Temple and Schur bounds for Cu₅ as a cubane with a dangling site

All 5 sites are Cu²⁺ (s = 1/2). H = Σ J Sᵢ·Sⱼ over 7 bonds (model values, cm⁻¹):
J = 100 on 1–3, 1–4, 2–3, 2–4
J = 40 on 1–2, 3–4
J = −20 on 4–5
Bound E(S), the lowest energy of total spin S, and find the ground state's spin.

Bounds are rounded outwards (lower ones down, upper ones up), and the terms of Schur's sum are rounded up. Errors and differences come from the printed numbers.

With S(…) summing spins, H is H₀ = 40 S₁·S₂ + 40 S₃·S₄ + 100 S(1,2)·S(3,4) plus V = −20 S₄·S₅. If S(1,2), S(3,4) and S(1,2,3,4) have spins a, b and c, H₀ has Kambe's levels ε = −30 a(a+1) − 30 b(b+1) + 50 c(c+1) − 60. Also −20 S₄·S₅ ≥ −20×(1/2)×(1/2) = −5.

By Weyl, a sector's nth level is at least its nth ε − 5; ρ is this bound for n = 2. Its first Kambe state has ⟨H⟩ = η ≥ E, where each bond of V adds J × projection factors × the dot product of the groups it joins. V's squared elements w to other states follow from 6j symbols, and only nonzero ones are listed. Temple gives E ≥ η − Σw/(ρ − η) if η < ρ. The Schur complement gives E ≥ L if L < ρ and Σ w/(ε − 5 − L) ≤ η − L.

S = 1/2, 5 multiplets: (a, b, c) = (1, 1, 0) at ε = −180, (1, 1, 1) at −80, (0, 0, 0) at −60, (0, 1, 1) at −20, …
  η = −180 + 0 = −180, and ρ = −85.
  To (1, 1, 1) at −80: w = 20²×1/8 = 50
  To (1, 0, 1) at −20: w = 20²×1/16 = 25
  Temple: E ≥ −180 − 75/95 ≥ −180.790.
  Schur: L = −180.684 works, as 50/95.684 + 25/155.684 ≤ 0.5226 + 0.1606 = 0.6832 ≤ 0.684.

S = 3/2, 4 multiplets: (a, b, c) = (1, 1, 1) at ε = −80, (0, 1, 1) at −20, (1, 0, 1) at −20, (1, 1, 2) at 120.
  η = −80 − 20×(1/4)×(1/2) = −82.5, and ρ = −25.
  To (1, 0, 1) at −20: w = 20²×1/32 = 12.5
  To (1, 1, 2) at 120: w = 20²×5/64 = 31.25
  Temple: E ≥ −82.5 − 43.75/57.5 ≥ −83.261.
  Schur: L = −82.874 works, as 12.5/57.874 + 31.25/197.874 ≤ 0.216 + 0.158 = 0.374 ≤ 0.374.

Diagonalization certifies −180.6015 ≤ E(1/2) ≤ −180.6014. Errors from that upper end, relative to η − E ≈ −180 + 180.6014 = 0.6014, with Schur and Ritz keeping the lowest Kambe states exactly:
  Weyl: ≥ −185 (731%)
  Temple: ≥ −180.790 (31%)
  1 state: ≥ −180.684 (14%), ≤ −180 (100%)
  2 to 3 states: ≥ −180.6056 (0.70%), ≤ −180.474 (21%)
Second-order perturbation theory, −180 − 50/100 − 25/160 ≈ −180.656, is too low by 9.1% of η − E.

For other spins Weyl gives E(5/2) ≥ 115 from (1, 1, 2). So S = 1/2 is lowest, by between −82.874 + 180.6014 = 97.7274 and −82.5 + 180.6015 = 98.1015 cm⁻¹.